One electron on the bare nuclei of C₅H₄O₂ (SMILES O=Cc1ccoc1)

The 11 nuclei of C₅H₄O₂ are fixed by this idealized Z-matrix, in bohr and degrees:
O1
C2 O1 2.3
C3 C2 2.75 O1 123.5
C4 C3 2.7 C2 129 O1 0
C5 C4 2.6 C3 106.5 C2 180
O6 C5 2.55 C4 110.5 C3 0
C7 O6 2.55 C5 107 C4 0
H8 C2 2.1 O1 121 C3 180
H9 C4 2.05 C3 127 C2 0
H10 C5 2.05 C4 134 C3 180
H11 C7 2.05 C3 134 C2 0
One nonrelativistic electron in ℝ³ has H = −½Δ − Σ Zᵢ/rᵢ in atomic units. We enclose the deepest levels of this ion, C₅H₄O₂⁴⁹⁺.

Bounds are rounded outwards (lower ones down, upper ones up). Percentages come from the printed numbers.

Near a nucleus Z, the other 10 attract by Φ + U₁ + U₂ + …, where the multipole Uₗ has the angular mean square (Mₗrˡ)²/(2l+1), so M₁ is the field. Its 1s level should be near e = −Z²/2 − Φ. Distances are shown rounded, but all sums use them unrounded.
O1: Φ = 6/2.3 + 6/4.45 + 6/5.72 + 6/8.16 + 8/8.71 + 6/6.87 + 1/3.83 + 1/5.66 + 1/10.0 + 1/7.99 ≈ 8.195, so e ≈ −40.195. The fields, 1.1 from C2, 0.30 from C3, 0.18 from C4, 0.13 from C7 and 6 more, combine to M₁ = 1.91; M₂ = 0.576 and M₃ = 0.221.
C2: Φ = 8/2.3 + 6/2.75 + 6/4.92 + 6/6.94 + 8/6.91 + 6/4.79 + 1/2.1 + 1/5.69 + 1/8.94 + 1/5.72 ≈ 11.094, so e ≈ −29.094. The fields, 1.5 from O1, 0.79 from C3, 0.26 from C7, 0.25 from C4 and 6 more, combine to M₁ = 1.23; M₂ = 0.763 and M₃ = 0.375.
C3: Φ = 8/4.45 + 6/2.75 + 6/2.7 + 6/4.25 + 8/4.26 + 6/2.61 + 1/4.12 + 1/4.26 + 1/6.28 + 1/4.30 ≈ 12.654, so e ≈ −30.654. The fields, 0.88 from C7, 0.82 from C4, 0.79 from C2, 0.44 from O6 and 6 more, combine to M₁ = 0.619; M₂ = 0.687 and M₃ = 0.250.
C4: Φ = 8/5.72 + 6/4.92 + 6/2.7 + 6/2.6 + 8/4.23 + 6/4.21 + 1/6.68 + 1/2.05 + 1/4.29 + 1/6.24 ≈ 11.496, so e ≈ −29.496. The fields, 0.89 from C5, 0.82 from C3, 0.45 from O6, 0.34 from C7 and 6 more, combine to M₁ = 1.62; M₂ = 0.533 and M₃ = 0.224.
C5: Φ = 8/8.16 + 6/6.94 + 6/4.25 + 6/2.6 + 8/2.55 + 6/4.10 + 1/8.31 + 1/4.16 + 1/2.05 + 1/5.98 ≈ 11.182, so e ≈ −29.182. The fields, 1.2 from O6, 0.89 from C4, 0.36 from C7, 0.33 from C3 and 6 more, combine to M₁ = 1.89; M₂ = 0.584 and M₃ = 0.292.
O6: Φ = 8/8.71 + 6/6.91 + 6/4.26 + 6/4.23 + 2×6/2.55 + 1/7.68 + 1/6.20 + 1/3.90 + 1/3.88 ≈ 10.123, so e ≈ −42.123. The fields, 0.92 from C5, 0.92 from C7, 0.34 from C4, 0.33 from C3 and 6 more, combine to M₁ = 2.00; M₂ = 0.483 and M₃ = 0.235.
C7: Φ = 8/6.87 + 6/4.79 + 6/2.61 + 6/4.21 + 6/4.10 + 8/2.55 + 1/5.21 + 1/6.20 + 1/5.99 + 1/2.05 ≈ 11.749, so e ≈ −29.749. The fields, 1.2 from O6, 0.88 from C3, 0.36 from C5, 0.34 from C4 and 6 more, combine to M₁ = 1.74; M₂ = 0.613 and M₃ = 0.293.

Cutting space into disjoint balls and their exterior, with Neumann conditions, lowers every level. For a nucleus alone in a ball of radius d, the slopes of hydrogen's regular s and p solutions at Zd give floors, in units of Z²: O (d = 0.7) has its first two levels above −0.503×64 and −0.181×64; C (d = 0.9) has its first two levels above −0.504×36 and −0.183×36; H (d = 0.6) has no level under −2.557. In O6's ball the others attract by at most Σ Z/(distance − 0.7) ≈ 8/8.01 + 6/6.21 + 6/3.56 + 6/3.53 + 2×6/1.85 + 1/6.98 + 1/5.50 + 1/3.20 + 1/3.18, which rounds up to 12.8. The exterior's potential is harmonic, so it is lowest on some ball's surface. For each ball, here are that attraction, the floors under its first two levels, and the floor under the potential on its surface.
ball | others | first | second | surface
O1 | 10.1 | −42.3 | −21.7 | −21.6
C2, C5 | 15.7 | −33.9 | −22.3 | −22.4
C3 | 17.6 | −35.8 | −24.2 | −24.3
C4 | 15.8 | −34.0 | −22.4 | −22.5
O6 | 12.8 | −45.0 | −24.4 | −24.3
C7 | 16.5 | −34.7 | −23.1 | −23.2
H9 (the worst H) | 13.3 | −15.9 | – | −15.0
So at most 7 levels lie under ρ = −24.4, set by O6's second level, and the ground energy is at least −45, against −1250 for the united atom.

With that count, Temple's lower bound lies about σ²/(−24.4 − e) under the energy of a trial function with variance σ². A plain 1s has σ² ≈ M₁²/Z² + 9M₂²/2Z⁴ + 45M₃²/Z⁶. The factor 1 + Σ Uₗ(1/(lZ²) + r/((l+1)Z)), over l ≤ L, cancels those multipoles and gains about 9M₁²/4Z⁴ + 15M₂²/2Z⁶ + 525M₃²/8Z⁸.
O1: σ² ≈ 1.91²/64 + 0.576²/910 + 0.221²/5825 ≈ 0.057, and with every remainder bounded it is at most 0.058, costing 0.058/15.8 = 0.0037. Polarizing gains 0.0020 + 9.5×10⁻⁶ + 1.9×10⁻⁷, and leaves σ² ≤ 0.00054, 4.5×10⁻⁵, 3.3×10⁻⁵ for L = 1, 2, 3.
C2: σ² ≈ 1.23²/36 + 0.763²/288 + 0.375²/1037 ≈ 0.044, and with every remainder bounded it is at most 0.045, costing 0.045/4.69 = 0.0096. Polarizing gains 0.0026 + 9.4×10⁻⁵ + 5.5×10⁻⁶, and leaves σ² ≤ 0.0024, 0.00030, 0.00011 for L = 1, 2, 3.
C3: σ² ≈ 0.619²/36 + 0.687²/288 + 0.250²/1037 ≈ 0.012, and with every remainder bounded it is at most 0.013, costing 0.013/6.25 = 0.0021. Polarizing gains 0.00067 + 7.6×10⁻⁵ + 2.4×10⁻⁶, and leaves σ² ≤ 0.0019, 7.9×10⁻⁵, 1.5×10⁻⁵ for L = 1, 2, 3.
C4: σ² ≈ 1.62²/36 + 0.533²/288 + 0.224²/1037 ≈ 0.074, and with every remainder bounded it is at most 0.075, costing 0.075/5.10 = 0.015. Polarizing gains 0.0046 + 4.6×10⁻⁵ + 2.0×10⁻⁶, and leaves σ² ≤ 0.0015, 0.00025, 0.00019 for L = 1, 2, 3.
C5: σ² ≈ 1.89²/36 + 0.584²/288 + 0.292²/1037 ≈ 0.10, and with every remainder bounded it is at most 0.11, costing 0.11/4.78 = 0.023. Polarizing gains 0.0062 + 5.5×10⁻⁵ + 3.3×10⁻⁶, and leaves σ² ≤ 0.0021, 0.00045, 0.00035 for L = 1, 2, 3.
O6: σ² ≈ 2.00²/64 + 0.483²/910 + 0.235²/5825 ≈ 0.063, and with every remainder bounded it is at most 0.063, costing 0.063/17.7 = 0.0036. Polarizing gains 0.0022 + 6.7×10⁻⁶ + 2.2×10⁻⁷, and leaves σ² ≤ 0.00035, 4.8×10⁻⁵, 3.6×10⁻⁵ for L = 1, 2, 3.
C7: σ² ≈ 1.74²/36 + 0.613²/288 + 0.293²/1037 ≈ 0.085, and with every remainder bounded it is at most 0.086, costing 0.086/5.35 = 0.016. Polarizing gains 0.0053 + 6.0×10⁻⁵ + 3.4×10⁻⁶, and leaves σ² ≤ 0.0020, 0.00037, 0.00025 for L = 1, 2, 3.

Lehmann's method treats the 7 functions together: if (H−λ)(H−ρ) is negative on the span of m of them, m levels lie between λ and ρ. Terms between sites are bounded by Cauchy–Schwarz. This and Ritz's upper bounds take 0.9 s of interval arithmetic. The table has each level's enclosure without polarization, its widths before rounding as L grows, and the best enclosure.
level | near | L=0 | widths at L=1, 2, 3 | best | width/Φ
1 | O6 | [−42.1262, −42.1226] | 2×10⁻⁵, 2×10⁻⁶, 2×10⁻⁶ | [−42.124844, −42.124841] | 3×10⁻⁵%
2 | O1 | [−40.1986, −40.1949] | 3×10⁻⁵, 3×10⁻⁶, 2×10⁻⁶ | [−40.196950, −40.196947] | 4×10⁻⁵%
3 | C3 | [−30.6561, −30.6540] | 0.0003, 1×10⁻⁵, 3×10⁻⁶ | [−30.654803, −30.654799] | 3×10⁻⁵%
4 | C7 | [−29.765, −29.748] | 0.0004, 6×10⁻⁵, 4×10⁻⁵ | [−29.75428, −29.75423] | 0.0004%
5 | C4 | [−29.511, −29.495] | 0.0003, 5×10⁻⁵, 4×10⁻⁵ | [−29.50060, −29.50055] | 0.0004%
6 | C5 | [−29.204, −29.181] | 0.0004, 9×10⁻⁵, 7×10⁻⁵ | [−29.18818, −29.18811] | 0.0006%
7 | C2 | [−29.1032, −29.0936] | 0.0005, 6×10⁻⁵, 2×10⁻⁵ | [−29.09636, −29.09633] | 0.0003%

The O levels spread over at least 1.92, from O6 up to O1. The C levels spread over at least 1.55, from C3 up to C2. To more digits C5's e is in [−29.1818098, −29.1818097], so level 6 lies between 0.00630 and 0.00638 below it. The balls' −45 was 6.8% too low.